Rydberg blockade on a 9-site fragment of the face-centred cubic lattice, at detuning Δ = 2

Among 9 atoms, the blockaded pairs are 1–3, 1–5, 2–4, 2–6, 3–7, 4–8, 5–7, 5–9, 6–8, 6–9, 7–9, 8–9. No such pair may be doubly excited. In units of half the Rabi frequency, H = −Σ σˣᵢ − Δk on the allowed configurations, where k counts excited atoms and Δ = 2. Bound the lowest energy E₀.

Bounds, including those on Hψ/ψ, ⟨k⟩ and the cliques' levels, are rounded outwards (lower ones down, upper ones up). Widths come from the printed bounds.

Keeping the blockade only inside the cliques {1,3}, {2,4}, {5,7,9}, {6,8} enlarges the space, which can only lower the energy. Each clique is then a superatom whose drive grows as √size, with lowest level −(2 + √(4 + 4×3))/2 = −3 and −(2 + √(4 + 4×2))/2 > −2.733, so E₀ ≥ −3 − 3×2.733 = −11.199.

Off-diagonal elements are ≤ 0, so E₀ ≥ min Hψ/ψ for any ψ > 0 (Barta). The N(k) configurations with k excitations leave at most F(k) atoms free to be excited. Take ψ = 1.24ᵏ. Then Hψ/ψ (last column) is lowest for an excited set that leaves the most free:
k | N | such a set | its free atoms | F | −k/1.24 − 2k − 1.24F ≥
0 | 1 | {} | {1…9} | 9 | −11.16
1 | 9 | {1} | {2,4,6,7,8,9} | 6 | −10.25
2 | 24 | {1,7} | {2,4,6,8} | 4 | −10.58
3 | 20 | {1,2,7} | {8} | 1 | −9.66
4 | 4 | {1,2,7,8} | {} | 0 | −11.23
So this ψ gives E₀ ≥ −11.23. From above, ψ = 2ᵏ weights the rows by N×4ᵏ ≈ 1, 36, 384, 1280, 1024. The unrounded weights give ⟨k⟩ ≥ 3.207, so E₀ ≤ −(2 + 2/2)⟨k⟩ ≤ −9.62.

Now let ψ be any function of k. Barta gives E₀ ≥ −10.31 if every ratio r(k) = ψ(k+1)/ψ(k) has F(k)r(k) ≤ 10.31 − 2k − k/r(k−1). Rounding each down:
  r(0) = 10.31/9 → 1.145
  r(1) = (10.31 − 2 − 1/1.145)/6 → 1.239
  r(2) = (10.31 − 4 − 2/1.239)/4 → 1.173
  r(3) = (10.31 − 6 − 3/1.173)/1 → 1.752
and finally 10.31 − 8 − 4/1.752 ≈ 0.027 ≥ 0. This is a tridiagonal eigenproblem with squared off-diagonals (k+1)F(k) = 9, 12, 12, 4. Rayleigh's upper bound replaces F(k) by its mean (k+1)N(k+1)/N(k), giving 9, 2²×24/9 ≈ 10.7, 3²×20/24 ≈ 7.50, 4²×4/20 ≈ 3.20.

Or each excited atom brings its own factor:
atoms | neighbours | factor | true occupation ≈
1, 2, 3, 4 | 1: {3,5} | 1.35 | 0.40
5, 6, 7, 8 | 5: {1,7,9} | 1.33 | 0.40
9 | 9: {5,6,7,8} | 0.29 | 0.01
Of the 58 configurations, none is worse than the first of these three:
  none excited, all free: −4×1.35 − 4×1.33 − 0.29 ≥ −11.010
  {3,4,5,6} excited, none free: −8 − 2/1.35 − 2/1.33 ≥ −10.986
  {1,2,9} excited, none free: −6 − 2/1.35 − 1/0.29 ≥ −10.930
So E₀ ≥ −11.010, against −11.23 with one factor.

Barta's and Rayleigh's bounds, each optimized separately, with parameters counted after symmetry and widths relative to the 1.8954 that driving provably gains below −8:
  ψ(k), from the two tridiagonal eigenvalues (4 parameters): [−10.3005, −9.7002], 32%
  a factor per excited atom (3 parameters): [−10.9896, −9.8100], 62%
  × a function of k (6 parameters): [−10.2573, −9.8454], 22%
  × a factor per free atom (9 parameters): [−9.8970, −9.8954], 0.084%
  eigenvector (all 58 configurations): [−9.8955, −9.8954]

Eigenvectors also give E₀ ≥ −9.1151 at Δ = 1.75 and −10.7116 at 2.25. By concavity in Δ, the ground state's ⟨k⟩ lies between 4(9.8954 − 9.1151) = 3.1212 and 4(10.7116 − 9.8954) = 3.2648. So a measurement finds one of the 4 maximum independent sets with probability ≥ ⟨k⟩ − 3 ≥ 0.1212 (numerically 0.42).